Bose–Hubbard model on the hexagonal diamond lattice at filling 3

Each site of the infinite hexagonal diamond lattice (puckered honeycomb layers, joined by axial bonds) holds any number of bosons, n = b†b. A site has 3 layer bonds and 1 axial bond.
H = −Σ_layer K_ij − ½ Σ_axial K_ij + Σ u_i, with K_ij = b_i†b_j + h.c. and u = 8n(n − 1).
Bound e, the lowest energy per site at mean density ⟨n⟩ = 3.

Bounds and percentage ranges are rounded outwards (lower ends down, upper ends up). Gaps and other percentages come from the printed numbers.

Anderson's bound writes H as a sum of overlapping cluster Hamiltonians h, each at least its lowest level. A chemical potential handles the density: replacing u by v = u − 34n shifts e by −102. Each h conserves N = Σ n, so small N can be diagonalized (levels at or near the minimum are rounded down, to certified floors). For the tail of large N, h is bounded by a sum of one-site floors, since ±K_ij ≤ n_i + n_j.
A layer bond has h = −K₁₂ + (2/7)(v₁ + v₂). On |3, 3⟩, |4, 2⟩, |5, 1⟩, |6, 0⟩ (symmetrized) it is [−216/7, −2√6, 0, 0; −2√6, −184/7, −√10, 0; 0, −√10, −88/7, −√6; 0, 0, −√6, 72/7]. For N = 0…6 the lowest levels are 0, −10.714, −20.18, −26.834, −31.624, −33.92, −34.1165. For whole n the floor is (16/7)n² − 13n ≥ 3n − 192/7 on each end, so h ≥ 3N − 384/7, which is at least −33.8572 from N = 7 on.
An axial bond has 1/2 times the h of a layer bond.
So e ≥ 102 + 3/2 × (−34.1165) + 1/2 × (−17.0583) ≥ 42.296.

For the star of bonds around a site, let h be 0.61u − 23n at the centre, plus the mean of 0.35u − 12.7n − 1.5K over its 3 layer neighbours, plus 0.04u − 1.3n − 0.25K for its axial neighbour. For N = 0…18 the lowest levels are 0, −23.043, −36.415, −41.846, −46.616, −50.968, −54.782, −57.843, −60.399, −62.454, −64.019, −65.287, −66.226, −66.874, −67.212, −67.2421, −66.947, −66.342, −65.428, and none is below −64.213 from there to N = 21. For whole n the floor is 4.88n² − 29.63n ≥ 2n − 50.97 on the centre, (14/15)n² − (17/3)n ≥ 2n − 236/15 on each of 3 tips and 0.32n² − 1.87n ≥ 2n − 11.7 on one tip, so h ≥ 2N − 109.87, which is at least −65.87 from N = 22 on. The stars add up to H with u replaced by u − 37n, so e ≥ 111 − 67.2421 ≥ 43.757.

Trial states bound e from above. The best Gutzwiller product of one-site states that was found has probabilities P(0), P(1), … ≈ <0.001, 0.007, 0.196, 0.599, 0.186, 0.012, <0.001, … with |⟨b⟩| = 1.42. From its unrounded amplitudes, on-site energy 51.657 and hopping −7.064 give e ≤ 44.593. Products of clusters of 2 sites, holding 1/3 of the layer bonds, give 44.510. Those of 4 sites, holding 1/2 of the layer bonds, give 44.464.

In the table, a cluster's bonds first have equal weights within a class, each with its share of its ends. Then each u, n and bond gets its own weight. The chemical potential is optimized for every entry. Sectors up to the listed N are certified one by one, on symmetric states, which hold the lowest level by Perron–Frobenius. Gaps from the reweighted bounds to 44.464 are relative to T = 7.12, the size of the hopping energy in the cluster product.
clusters | sites | N ≤ | states in the largest sector | e ≥ (equal) | e ≥ (reweighted) | gap | seconds
bonds | 2, 2 | 24 | 13 | 42.296 | 42.296 | 30% | 0.2
stars | 5 | 24 | 4225 | 43.716 | 43.759 | 9.9% | 3
hexagons | 6, 6 | 23 | 24752 | 43.650 | 43.651 | 11% | 5

Once averaged over the lattice's symmetries, a state has the same ⟨n⟩, ⟨u⟩ and ⟨K⟩ throughout each class, and reweighting exploits that. The optimum of the equally weighted stars has these uncertified averages:
part | averages | its best share of the class's u or K
α: 1 site of degree 4 | ⟨n⟩ = 3.00, ⟨u⟩ = 51.53 | 0.61
β: 3 sites of degree 1 | ⟨n⟩ = 3.00, ⟨u⟩ = 50.99 | 0.35
γ: 1 site of degree 1 | ⟨n⟩ = 3.00, ⟨u⟩ = 50.33 | 0.04
3 layer bonds α–β | ⟨K⟩ = 4.33 | 1.00
1 axial bond α–γ | ⟨K⟩ = 4.00 | 1.00
After reweighting, ⟨u⟩ = 51.27 on sites, ⟨K⟩ = 4.31 on layer bonds and ⟨K⟩ = 4.16 on axial bonds. Leaving the weights of n or of u unoptimized gives 43.724 or 43.716. With all weights free, also making equivalent sites agree on every P(n) up to n = 6 adds nothing visible. At the reweighted optimum (43.759) the 5-site cluster has N = 15, and P(n) ≈ <0.001, 0.005, 0.180, 0.633, 0.174, 0.008, <0.001, … on a site of degree 4, against <0.001, 0.007, 0.193, 0.605, 0.184, 0.011, <0.001, … in the cluster product. Thus 43.759 ≤ e ≤ 44.464, and the Gutzwiller bound is too high by 1.8% to 12% of T.

With the hopping scaled by s, using reweighted stars:
s | e ≥ | Gutzwiller e ≤ | its largest |⟨b⟩|
1/4 | 47.797 | 48.000 | 0
1/2 | 46.976 | 47.580 | 1.08
3/4 | 45.534 | 46.256 | 1.33
5/4 | 41.811 | 42.753 | 1.48
3/2 | 39.756 | 40.798 | 1.51
2 | 35.439 | 36.657 | 1.56
As e is concave in s, the true hopping energy at s = 1 is at least (35.439 − 44.464)/1 = −9.025 and at most (44.464 − 46.976)/0.5 = −5.024.